Whole electrons as constraints: beryllium dihydride (BeH₂) as the Be–H1 bond stretches, (4e, 6o)

The model geometry is linear, with these bond lengths in Å: each Be–H 1.34. From there Be–H1 is set to r = 1.34, 2.7, 3.3 and 4.3 Å, the pieces moving rigidly. At each point H is the Coulomb Hamiltonian of 4 electrons in the 6 active orbitals of a ¹A₁ CASSCF/cc-pVTZ solution, with 1 inner orbital (1 a₁) kept full. This finite model is defined by its integrals in double precision, and its lower bounds say nothing about the continuum.

The active orbitals are rotated to diagonalize their Löwdin population on one side of the bond, A (Be and H2), assigned to A if that exceeds ½, and made natural within each side. At 4.3 Å, A has orbitals 1, 2, 3, 4 and 5 of these (C2v labels), where outer means beyond the valence shells:
1 (a₁): σ(Be–H2); H2 1s 67%, Be 2s 26%
2 (a₁): σ on Be; Be 2s 60%, Be 2p 31%
3 (a₁): σ*(Be–H2); Be 2p 60%, H2 1s 22%
4 (b₁): partly outer π
5 (b₂): partly outer π
6 (a₁): H1 1sσ

E(r) is H's lowest singlet eigenvalue, in millihartree (mEh) from −15.812 hartree, and the stretching energy is E(4.3 Å) − E(1.34 Å). Do the density-matrix lower bounds share out fractions of an electron, and what does it buy to forbid that?

Energy bounds are rounded outwards (lower ones down, upper ones up). The gaps and percentages that follow come from the printed numbers, and are rounded up where marked ≤.

⟨H⟩ is linear in the one- and two-electron density matrices (the moments), so its minimum under conditions that every state obeys is a lower bound, here certified in interval arithmetic. The minimizing moments are called the optimum. With annihilators a, occupations n = a†a and their total N, ⟨B†B⟩ ≥ 0 for any linear combination B of monomials aa (D), a†a† (Q) or a†a (G). For aaa (T1) or a†aa (T2), the three-electron terms cancel in ⟨B†B + BB†⟩ ≥ 0. The moments are spin-invariant, and obey the sum rules ⟨X(N − 4)⟩ = ⟨XS_z⟩ = 0 for X = 1 or a†a.

A count K, meaning a sum of occupations with integer coefficients, has integer eigenvalues, so ⟨(K − j)(K − j − 1)⟩ ≥ 0 for every whole j. This cut is linear in the moments. It says that if ⟨K⟩ has the fractional part f, then K's variance is at least f(1 − f), where G only asks for 0.

Full CI gives a numerically exact trial state Ψ, and a stretching energy of 131.681 mEh. Each lower bound below is followed by its gap to the trial energy, as a share of that. N_A counts the active electrons on A, and is listed by its mean and variance (rounded and uncertified).
r | E ≤ | N_A in Ψ | E ≥ by DQG | its N_A | E ≥ by DQG+T1+T2 | its N_A
1.34 Å | 0.266 | 3.026, 0.405 | 0.052 (0.16%) | 3.027, 0.405 | 0.265 (≤ 0.00076%) | 3.026, 0.405
2.7 Å | 101.505 | 2.943, 0.166 | 100.880 (0.47%) | 2.944, 0.166 | 101.504 (≤ 0.00076%) | 2.943, 0.166
3.3 Å | 123.377 | 2.978, 0.063 | 122.699 (0.51%) | 2.978, 0.063 | 123.376 (≤ 0.00076%) | 2.978, 0.063
4.3 Å | 131.947 | 2.999, 0.006 | 131.369 (0.44%) | 2.999, 0.006 | 131.946 (≤ 0.00076%) | 2.999, 0.006
At 4.3 Å neither optimum clearly breaks the cut for N_A, but other counts can still be too sharp.

At 4.3 Å, Ψ has the leading weights |210001⟩ 0.975, |012001⟩ 0.0063, |010201⟩ 0.0051, |010021⟩ 0.0051 (digits are occupations), and the mean occupations 1.96, 1.00, 0.02, 0.01, 0.01, 1.00. The DQG optimum has 1.96, 1.00, 0.02, 0.01, 0.01, 1.00. A search over coefficients 0 and ±1 now adds, one at a time, cuts that are violated by over 0.001 (n with no arrow counts both spins). Each line describes the optimum under the cuts above it, only the first few are shown, and a sum marked ≈ was taken before rounding. From DQG, each line's cut is the best of up to six tried.

From DQG, where E ≥ 131.369:
K = n₂↑ + n₃↑ + n₅↓ + n₆↑ − n₂↓ − n₃↓ − n₅↑ has the mean 0.5005 and the variance 0.2470, below 0.5005×0.4995 = 0.2500 (in Ψ, 0.5005 and 0.2502). Imposing ⟨K(K − 1)⟩ ≥ 0 gives E ≥ 131.384, with 2.6% of the gap closed.
K = n₂↑ + n₃↑ + n₄↓ + n₅↑ + n₆↑ − n₂↓ − n₃↓ − n₄↑ − n₅↓ has the mean 0.5005 and the variance 0.2488, below 0.5005×0.4995 = 0.2500 (in Ψ, 0.5005 and 0.2502). Imposing ⟨K(K − 1)⟩ ≥ 0 gives E ≥ 131.388, with 3.3% of the gap closed so far.

The lower bounds after a few rounds of such cuts, with the share of each gap that the cut for N_A alone closes, and that all of them close (– if the search found none violated by over 0.001 at the start, or there was no gap):
r | DQG and cuts | N_A alone | all cuts | DQG+T1+T2 and cuts | N_A alone | all cuts
1.34 Å | 0.052 (0.16%) | – | – | 0.265 (≤ 0.00076%) | – | –
2.7 Å | 100.880 (0.47%) | – | – | 101.504 (≤ 0.00076%) | – | –
3.3 Å | 122.699 (0.51%) | – | – | 123.376 (≤ 0.00076%) | – | –
4.3 Å | 131.388 (0.42%) | – | 3.3% | 131.946 (≤ 0.00076%) | – | –

At 4.3 Å, DQG with cuts (2.3 s, the whole search included) is still looser than DQG+T1+T2 without (0.9 s). In this orbital space the stretching energy is at least 131.369 − 0.266 = 131.103 mEh by DQG, and at least 131.946 − 0.266 = 131.68 by DQG+T1+T2.